Bottom of the lowest band, from local energies, in a base-centred orthorhombic lattice with space group Cmmm

A particle in the infinite continuum has H = −∇² + V, where

V = −4 C₁ + 5 C₂
C₁ = cos z
C₂ = cos x cos y cos z

The coordinates are the phases bᵢ·r of the conventional cell's reciprocal basis, so ∇² = ∂x² + 1.5∂y² + 2∂z², with energies in units of ħ²b₁²/2m. Reciprocal vectors G = (h, j, l) have integer entries with h + j even, and |G|² = h² + 1.5j² + 2l². Bound the least energy E₀, which is measured from V's mean.

Bounds are rounded outwards (lower ones down, upper ones up). Percentages come from the printed numbers.

Term by term, V ≥ v = −(4×1 + 5×1) = −9. To improve on E₀ ≥ −9, write H = (∇ + ∇S)†·(∇ + ∇S) + ε, with S real and periodic. Here ε = V + ∇²S − |∇S|² is the local energy of exp(−S). The first term is nonnegative and annihilates exp(−S), so min ε ≤ E₀ ≤ max ε (Barta).

Build S from C₁ and C₂. Each symmetrized wave C below has −∇²C = tC, so its coefficient in ∇Cᵢ·∇Cⱼ is that in CᵢCⱼ times (tᵢ + tⱼ − t)/2.

wave | t | size at most
C₁ | 2 | 1
C₂ | 4.5 | 1
C₃ = cos x cos y | 2.5 | 1
C₄ = cos 2x | 4 | 1
C₅ = cos 2y | 6 | 1
C₆ = cos 2z | 8 | 1
C₇ = cos 2x cos 2y | 10 | 1
C₈ = cos x cos y cos 2z | 10.5 | 1
C₉ = cos 2x cos 2z | 12 | 1
C₁₀ = cos 2y cos 2z | 14 | 1
C₁₁ = cos 2x cos 2y cos 2z | 18 | 1

C₁² = 1/2 + (1/2) C₆, so |∇C₁|² = 1 − C₆
C₁C₂ = (1/2) C₃ + (1/2) C₈, so ∇C₁·∇C₂ = C₃ − C₈
C₂² = 1/8 + (1/8) C₄ + (1/8) C₅ + (1/8) C₆ + (1/8) C₇ + (1/8) C₉ + (1/8) C₁₀ + (1/8) C₁₁, so |∇C₂|² = 9/16 + (5/16) C₄ + (3/16) C₅ + (1/16) C₆ − (1/16) C₇ − (3/16) C₉ − (5/16) C₁₀ − (9/16) C₁₁

For S = s₁C₁ + s₂C₂, ε has mean −s₁² − 0.5625 s₂², and its terms include C₁ times −4 − 2 s₁ and C₂ times 5 − 4.5 s₂.

The coefficients −2 and 10/9 would make ∇²S cancel V. Tuned for a term-by-term estimate, S = C₂ gives
ε = −0.5625 − 4 C₁ + 0.5 C₂ − 0.3125 C₄ − 0.1875 C₅ − 0.0625 C₆ + 0.0625 C₇ + 0.1875 C₉ + 0.3125 C₁₀ + 0.5625 C₁₁.
The waves add up to at most 6.188 in size, so E₀ ≥ −6.76.

Tuned for the true minimum, S = −0.39 C₁ + 0.88 C₂ gives
ε = −0.5877 − 3.22 C₁ + 1.04 C₂ + 0.6864 C₃ − 0.242 C₄ − 0.1452 C₅ + 0.1037 C₆ + 0.0484 C₇ − 0.6864 C₈ + 0.1452 C₉ + 0.242 C₁₀ + 0.4356 C₁₁.
At (0, π/2, 0), ε ≈ −4.38, and subdivision proves −4.64 ≤ ε ≤ 4.3 everywhere.

Since min ε is concave in S, it can be maximized numerically, and then proved by subdivision. The listed waves join S in order of their terms' sizes in the last ε above. The shortfall is measured from the upper end of −3.4179 ≤ E₀ ≤ −3.4178, which Ritz's method and a Schur complement give in 737 fully symmetric functions (the ground state is positive, so it has that symmetry).

waves in S | rounded coefficients of C₁, C₂ | E₀ ≥ | relative shortfall | time
C₁ and C₂ | −0.39, 0.89 | −4.63 | 35% | 68 ms
+ C₃, C₈ | −1.1, 0.65 | −4.00 | 17% | 0.2 s
+ C₄, C₁₀, C₁₁ | −0.88, 0.87 | −3.85 | 13% | 1.5 s
+ C₅, C₆, C₇, C₉ | −1.2, 0.52 | −3.62 | 5.9% | 2.8 s
+ 11 more from the previous row's ε | −1.4, 0.56 | −3.487 | 2.0% | 0.8 s
+ 22 more from the previous row's ε | −1.5, 0.63 | −3.443 | 0.74% | 1.6 s

Add one wave to C₁ and C₂ and optimize again, for six of the nine others. C₃ with a rounded coefficient of 0.77 gives E₀ ≥ −4.17 (removing 38% of the shortfall), C₄ with −0.036 gives −4.49 (12%), C₈ with −0.086 gives −4.40 (19%), C₁₀ with 0.014 gives −4.49 (12%) and C₁₁ with 0.050 gives −4.20 (35%). C₅ removes little or nothing.

Second-order perturbation theory gives −4²×(1/2)/2 − 5²×(1/8)/4.5 ≈ −4.694, which is provably too low, by about 37% of |E₀|.